How strongly is ²⁰⁵Tl⁺–⁴He bound?

Let ρ = r/(3.3 Å) > 0 be the scaled separation in ²⁰⁵Tl⁺–⁴He, and u = 1/ρ. At rotational quantum number J, in cm⁻¹,

H = −B d²/dρ² + BJ(J + 1)u² + V, B = 0.3943, V = −76u⁴ − 159u⁶ − 11u⁸ + 135u¹⁰.

B belongs to the reduced mass 3.926 daltons. V was fitted to counterpoise-corrected CCSD(T) energies in a diffuse triple-zeta basis from 2.9 to 6.3 Å (rms error 1% of the depth), so its coefficients are not the true long-range constants. The rounded numbers define H, whose continuum starts at 0.

Bound the lowest energy E at J = 0, and find the highest J at which H has a negative eigenvalue. All claims are about this model, not about experiment.

Bounds, including the tabulated min U and any figure marked "at least" or "at most", are rounded outwards (lower ones down, upper ones up). The percentages below come from the printed numbers.

V is lowest at u = 0.9993 (r = 3.302 Å), so E ≥ −111.01. The harmonic quantum there is 67.55. For any W(u), H = B(−d/dρ + W)(d/dρ + W) + U at J = 0, with U = V − 0.3943(W² + u² dW/du), so E ≥ min U. The wall 135u¹⁰ keeps U bounded below only if W has degree at most 5, with a top coefficient of at most 18.6 in size. With a constant and one power, the bounds and their slack (the distance to the best upper bound below, −80.273179) are:

W | min U | slack/zero-point energy (30.7)
16 − 17u | −105 | 81%
15.7 − 17u² | −99 | 61%
15.2 − 17u³ | −93 | 41%
14.78 − 17u⁴ | −86.3 | 20%
14.234 − 17.28u⁵ | −80.60 | 1.1%

The best of these has U ≈ −79.8878 − 76.0000u⁴ + 193.9668u⁵ − 124.9325u⁶ − 11.0000u⁸ + 17.2627u¹⁰, with minima −80.587 at u = 0.55 and −80.593 at u = 0.99. Each row below adds the power for which the search found the highest bound (the time is for its last solution alone):

added | W | min U | slack | time
u³ | 13.89314 + 1.2779u³ − 18.2744u⁵ | −80.288 | 0.048% | 400 ms
u | 14.26916 − 0.7192u + 1.77944u³ − 18.43306u⁵ | −80.2831 | 0.032% | 500 ms
u² | none better found | – | – | 100 ms
u⁴ | 13.168378 + 7.511356u − 19.9590415u² + 23.144437u³ − 10.2563208u⁴ − 16.713172u⁵ | −80.273192 | 4.2×10⁻⁵% | 200 ms

From above, ρ^82 exp(−77.8ρ) has ⟨uⁿ⟩ = 155.6ⁿ(164 − n)!/164!. Its kinetic energy is 14.642 and ⟨V⟩ = −63.897 − 127.223 − 8.591 + 105.567, so E ≤ −79.50. With the same exponential, Ritz's method gives −80.239 with ρ^81 to ρ^84, −80.27292 with ρ^79 to ρ^88 and −80.273179 with ρ^72 to ρ^101. The dissociation energy of ²⁰⁵Tl⁺–⁴He thus lies in [80.273179, 80.273192] cm⁻¹, at least 72.3% of the well's depth. The harmonic level, min V plus half the quantum or −77.235, is too high by at least 3.0.

Rotation unbinds the pair once 0.3943J(J + 1) + U/u² ≥ 0 everywhere. With W = 0, V/u² ≥ −116.65, which rules out J ≥ 17. With W = 14.9331u − 1.2918u² − 3.41984u³ + 1.9845u⁴ − 18.40926u⁵,

U/u² ≈ −93.816 + 16.231u − 32.340u² − 29.984u³ + 91.496u⁴ − 13.402u⁵ − 62.201u⁶ + 28.810u⁷ + 1.371u⁸ ≥ −93.834,

and 0.3943·15·16 = 94.632 rules out J ≥ 15. At J = 14, 60 powers of ρ give an energy of at most −8.83. So the last bound rotational level of ²⁰⁵Tl⁺–⁴He has J = 14.

Gaps and ratios use the printed bounds unless stated. Intermediate decimals and uncertified values are each rounded from full precision, but the harmonic level uses the printed min V and quantum. The final lower bound is that of the W with 6 adjustable terms.